Order of two Bloch levels at Γ in a face-centred cubic lattice with space group Fm3̄m

A particle in the infinite continuum has H = −∇² + V, with

V = −C₁
C₁ = cos x cos y cos z

Lengths are in units of a/2π and energies of (2πħ/a)²/2m, for a cube of side a. Reciprocal vectors G = (h, j, l) have integer entries that are all even or all odd, and |G|² = h² + j² + l².

At Bloch vector k = (0, 0, 0), sector A is even under (x, y, z) → (−z, y, −x) and (x, y, −z), and odd under (x, −y, z). Sector B is even under (−y, −x, z), and odd under (y, x, z) and (x, y, −z). Bound their lowest levels, E_A and E_B, and Δ = E_B − E_A.

Bounds are rounded outwards (lower ones down, upper ones up). Percentages, and bounds on Δ for this V, come from the printed numbers.

Term by term, V ≥ v = −(1×1) = −1.

Sector A has symmetrized waves of kinetic energy 3, 4, 8, …, of which five are needed.

function | kinetic energy t | mean square
f₁ = cos x sin y cos z | 3 | 1/8
f₂ = sin 2y | 4 | 1/2
f₃ = cos 2x sin 2y + sin 2y cos 2z | 8 | 1/2
f₄ = cos x sin 3y cos z | 11 | 1/8
f₅ = cos 2x sin 2y cos 2z | 12 | 1/8

C₁f₁ = (1/8) f₂ + (1/8) f₃ + (1/8) f₅
Vf₁ = −0.125 f₂ − 0.125 f₃ − 0.125 f₅
C₁f₂ = (1/2) f₁ + (1/2) f₄
Vf₂ = −0.5 f₁ − 0.5 f₄

So f₁ has energy θ = 3, and squared couplings (after normalization) w₂ = 0.125²×4 = 0.0625, w₃ = 0.125²×4 = 0.0625 and w₅ = 0.125² = 0.015625. Orthogonal to f₁ and f₂, H ≥ t + v ≥ 8 − 1 = 7. So E = 2.924 is a lower bound if the Schur complement of H − E on f₁ and f₂ is nonnegative. Each other function lowers that by at most the product of its couplings over t + v − E, which leaves 1/8 × [[a, b], [b, c]], with
a = 0.076 − 0.0625/4.076 − 0.015625/8.076 ≥ 0.0587
c = 4.304 − 0.25/7.076 ≥ 4.2686
b = −0.5
As a > 0 and ac ≥ b², E_A ≥ 2.924. From above, f₁ + u f₂ has energy (3 − u + 16 u²)/(1 + 4 u²), and u = 0.12 gives E_A ≤ 2.941.

Sector B starts at t = 3, 8, 11, …, of which eight are needed.

function | t | mean square
g₁ = sin(x − y) sin z | 3 | 1/4
g₂ = sin 2x sin 2z − sin 2y sin 2z | 8 | 1/2
g₃ = sin(3x + y) sin z − sin(x + 3y) sin z | 11 | 1/2
g₄ = sin(3x − y) sin z + sin(x − 3y) sin z | 11 | 1/2
g₅ = sin(x − y) sin 3z | 11 | 1/4
g₆ = sin(2x − 2y) sin 2z | 12 | 1/4
g₇ = sin(3x + y) sin 3z − sin(x + 3y) sin 3z | 19 | 1/2
g₈ = sin(3x − y) sin 3z + sin(x − 3y) sin 3z | 19 | 1/2

C₁g₁ = (1/8) g₂ + (1/8) g₆
Vg₁ = −0.125 g₂ − 0.125 g₆
C₁g₂ = (1/4) g₁ + (1/8) g₃ + (1/8) g₄ + (1/4) g₅ + (1/8) g₇ + (1/8) g₈
Vg₂ = −0.25 g₁ − 0.125 g₃ − 0.125 g₄ − 0.25 g₅ − 0.125 g₇ − 0.125 g₈

Here θ = 3, and w₂ = 0.125²×2 = 0.03125 and w₆ = 0.125² = 0.015625. Keeping g₁ and g₂, with E = 2.9917 below 11 − 1:
a = 0.0083 − 0.015625/8.0083 ≥ 0.00634
c = 10.0166 − 0.125/7.0083 − 0.0625/15.0083 ≥ 9.99459
b = −0.25
As a > 0 and ac ≥ b², E_B ≥ 2.9917. From above, g₁ + u g₂ has energy (3 − 0.5 u + 16 u²)/(1 + 2 u²), and u = 0.025 gives E_B ≤ 2.9938.

So far 0.0507 ≤ Δ ≤ 0.0698, which already puts A lower. Now let P project on a sector's n functions of least kinetic energy, listed above or not. Ritz's upper bound ignores the rest. Schur's lower bound keeps the couplings to them, but lowers V to −1 among them. Aronszajn's lowers W = V + 1 ≥ 0 to WP(PWP)⁻¹PW, and also bounds the second level, which Temple's inequality needs.

sector | n | Ritz (upper) | Schur | Aronszajn | Temple | (upper − best lower)/splitting | time
A | 1 | 3.00 | 2.74 | 2.77 | 2.47 | 354% | 4 ms
A | 3 | 2.9294 | 2.9267 | 2.9268 | 2.9117 | 4.0% | 4 ms
A | 7 | 2.9270384 | 2.9270297 | 2.9270297 | 2.9269210 | 0.013% | 4 ms
A | 16 | 2.92703019 | 2.92703018 | 2.92703018 | 2.92703016 | 1.5×10⁻⁵% | 5 ms
B | 1 | 3.0000 | 2.9902 | 2.9903 | 2.9883 | 15% | 5 ms
B | 5 | 2.9938 | 2.9917 | 2.9918 | 2.9906 | 3.1% | 4 ms
B | 11 | 2.99200474 | 2.99200460 | 2.99200460 | 2.99200411 | 0.00022% | 5 ms

Hence 0.06497441 ≤ Δ ≤ 0.06497456, and A is lower. Among all the levels at this k (uncertified), E_A is shared by bands 3 to 5 and E_B is shared by bands 6 to 8.

First-order perturbation theory gives Δ = 0, missing the splitting. Second order gives 3 − 0.0625/1 − 0.0625/5 − 0.015625/9 ≈ 2.923264 for A, which is provably too low, by about 5.8% of |Δ|. For B it gives 3 − 0.03125/5 − 0.015625/9 ≈ 2.992014, which is provably too high, by about 0.014% of |Δ|.

With λV in place of V, the two unrounded second-order sums predict Δ ≈ 0.06875 λ².

λ | predicted | certified Δ
−1 | 0.0688 | [0.0649, 0.0650]
0.25 | 0.00430 | [0.00428, 0.00429]
0.5 | 0.0172 | [0.0169, 0.0170]
1 | 0.0688 | [0.0649, 0.0650]
2 | 0.275 | [0.228, 0.229]
4 | 1.10 | [0.691, 0.692]